Handy–Bessis bounds for a superconducting island with Josephson energy −20 cos φ + 0.2 cos 2φ + 0.6 sin 3φ

A superconducting island has H = 4n² + V in units of its charging energy e²/2C, with V = −20 cos φ + 0.2 cos 2φ + 0.6 sin 3φ. The phase φ has period 2π, and n = −i d/dφ counts Cooper pairs, with no cut-off. V has a local minimum of −19.9 at φ ≈ −0.0904; a local maximum of 20.3 at φ ≈ 3.06. Bound the lowest level, E₀.

Bounds, including derived ones, are rounded outwards (lower ones down, upper ones up). Widths come from the printed numbers.

The lowest state has no node, so cₜ = ∫ψ cos tφ dφ and sₜ = ∫ψ sin tφ dφ are the moments of a positive measure. For a test function h, (H − E)h = R with
  R = −4h″ + (−20 cos φ + 0.2 cos 2φ + 0.6 sin 3φ − E)h.
At E = E₀, ∫Rψ dφ = 0. Taking h = cos tφ and sin tφ gives
  0.1cₜ₊₂ − 10cₜ₊₁ + [4t² − E]cₜ − 10cₜ₋₁ + 0.1cₜ₋₂ + 0.3sₜ₊₃ − 0.3sₜ₋₃ = 0
  −0.3cₜ₊₃ + 0.3cₜ₋₃ + 0.1sₜ₊₂ − 10sₜ₊₁ + [4t² − E]sₜ − 10sₜ₋₁ + 0.1sₜ₋₂ = 0
With c₀ = 1, in terms of E, c₁, s₁, c₂, s₂ and c₃,
  s₃ = (5E + 100c₁ − c₂)/3
  c₄ = (5E + 100c₁ + 117s₁ − 30Es₁ + 8c₂ − 300s₂)/9
  s₄ = (100 − 41c₁ + 10Ec₁ + 100c₂ − 3s₂ − c₃)/3
  c₅ = (100 − 500E − 10032c₁ + 10Ec₁ − 300s₁ + 200c₂ + 477s₂ − 30Es₂ − c₃)/9
  s₅ = (−9 − 5E + 800c₁ − 144s₁ + 30Es₁ − 1448c₂ + 90Ec₂ + 300s₂ + 900c₃)/27

Their Toeplitz matrix must be positive. Where that fails, some h has R > 0, which the integral above forbids at E₀. At E = −14.3,
  h = 10 + 11 cos φ − 0.5 sin φ + 4 cos 2φ + cos 3φ − 0.5 sin 3φ
  h″ = −11 cos φ + 0.5 sin φ − 16 cos 2φ − 9 cos 3φ + 4.5 sin 3φ
  R = 33.25 − 37.5 cos φ − 7.95 sin φ + 3.05 cos 2φ + 13.3 sin 2φ + 11.4 cos 3φ − 19.2 sin 3φ − 9.45 cos 4φ + 8.3 sin 4φ + 0.1 cos 5φ + 1.15 sin 5φ + 0.15 cos 6φ + 0.3 sin 6φ
R is positive, with minimum 0.87 at φ ≈ 0.852. As h > 0 too, the local energy E + R/h exceeds E, and E₀ > −14.3 (Barta).
At E = −13.4,
  h = −5.8 − 11 cos φ + 0.4 sin φ − 3 cos 2φ − cos 3φ + 0.3 sin 3φ
  h″ = 11 cos φ − 0.4 sin φ + 12 cos 2φ + 9 cos 3φ − 2.7 sin 3φ
  R = 32.07 − 46.6 cos φ + 6.05 sin φ + 30.76 cos 2φ − 10.3 sin 2φ − 20.5 cos 3φ + 11.38 sin 3φ + 9.58 cos 4φ − 6.3 sin 4φ − 0.1 cos 5φ − 0.87 sin 5φ − 0.09 cos 6φ − 0.3 sin 6φ
R is positive, with minimum 1.0 at φ ≈ −0.735. Here h changes sign at φ ≈ −2.14 and 1.99. Kept only where h < 0, so that hR < 0, the test function is a trial state of energy below E, so E₀ < −13.4.
The table has the best bounds found as more moments are used, each with an exactly checked h. Diagonalization guides the search for E. The interval's width is relative to the first excitation energy, E₁ − E₀ ≈ 11.4.

moments up to | matrix size | E₀ | width | seconds
harmonic 4 | 5 | [−18.0, −0.1] | 1.6 | 0.03
harmonic 6 | 7 | [−14.18, −13.51] | 0.059 | 0.04
harmonic 8 | 9 | [−13.856, −13.831] | 0.0022 | 0.06
harmonic 10 | 11 | [−13.84404, −13.84361] | 3.8×10⁻⁵ | 0.08
harmonic 12 | 13 | [−13.8438264, −13.8438208] | 4.9×10⁻⁷ | 0.1
harmonic 14 | 15 | [−13.8438237, −13.8438235] | 1.8×10⁻⁸ | 0.1

E₀ is concave in the coefficient of sin 3φ in V, with slope ⟨sin 3φ⟩. The same method gives E₀ ≥ −13.839765 at 0.4 and E₀ ≥ −13.849504 at 0.8. The chords to E₀ ≤ −13.8438235 at 0.6 put ⟨sin 3φ⟩ in [−0.0285, −0.0202], and diagonalization gives −0.0244.

Let E* be the lowest level for V = −10 cos φ + 0.2 cos 2φ + 0.6 sin 3φ. With test functions h,
  R = −4h″ + (−10 cos φ + 0.2 cos 2φ + 0.6 sin 3φ − E)h
  0.1cₜ₊₂ − 5cₜ₊₁ + [4t² − E]cₜ − 5cₜ₋₁ + 0.1cₜ₋₂ + 0.3sₜ₊₃ − 0.3sₜ₋₃ = 0
  −0.3cₜ₊₃ + 0.3cₜ₋₃ + 0.1sₜ₊₂ − 5sₜ₊₁ + [4t² − E]sₜ − 5sₜ₋₁ + 0.1sₜ₋₂ = 0
  s₃ = (5E + 50c₁ − c₂)/3
  c₄ = (5E + 50c₁ + 117s₁ − 30Es₁ + 8c₂ − 150s₂)/9
  s₄ = (50 − 41c₁ + 10Ec₁ + 50c₂ − 3s₂ − c₃)/3
At E = −6,
  h = 58.3 + 55 cos φ − 5 sin φ + 15 cos 2φ + cos 3φ − 2 sin 3φ
  h″ = −55 cos φ + 5 sin φ − 60 cos 2φ − 9 cos 3φ + 18 sin 3φ
  R = 75.7 − 102.4 cos φ − 45.2 sin φ + 60.16 cos 2φ + 51.5 sin 2φ − 27.5 cos 3φ − 49.52 sin 3φ − 2 cos 4φ + 26.5 sin 4φ + 0.1 cos 5φ + 4.3 sin 5φ + 0.6 cos 6φ + 0.3 sin 6φ
R is positive, with minimum 0.81 at φ ≈ −0.175. Also h > 0, so E* > −6.
At E = −5.4,
  h = −36 − 46 cos φ + sin φ − 10 cos 2φ − cos 3φ + sin 3φ
  h″ = 46 cos φ − sin φ + 40 cos 2φ + 9 cos 3φ − 9 sin 3φ
  R = 34.9 − 27.1 cos φ + 6.4 sin φ + 14.1 cos 2φ − 23.8 sin 2φ + 4 cos 3φ + 19.9 sin 3φ + 3.7 cos 4φ − 18.8 sin 4φ − 0.1 cos 5φ − 2.9 sin 5φ − 0.3 cos 6φ − 0.3 sin 6φ
R is positive, with minimum 1.8 at φ ≈ 0.532. Here h changes sign at φ ≈ −2.95 and 2.58, so E* < −5.4.
Moments up to harmonic 14 put E* in [−5.7341468, −5.7341467], and E* − E₀ in [8.1096767, 8.1096770].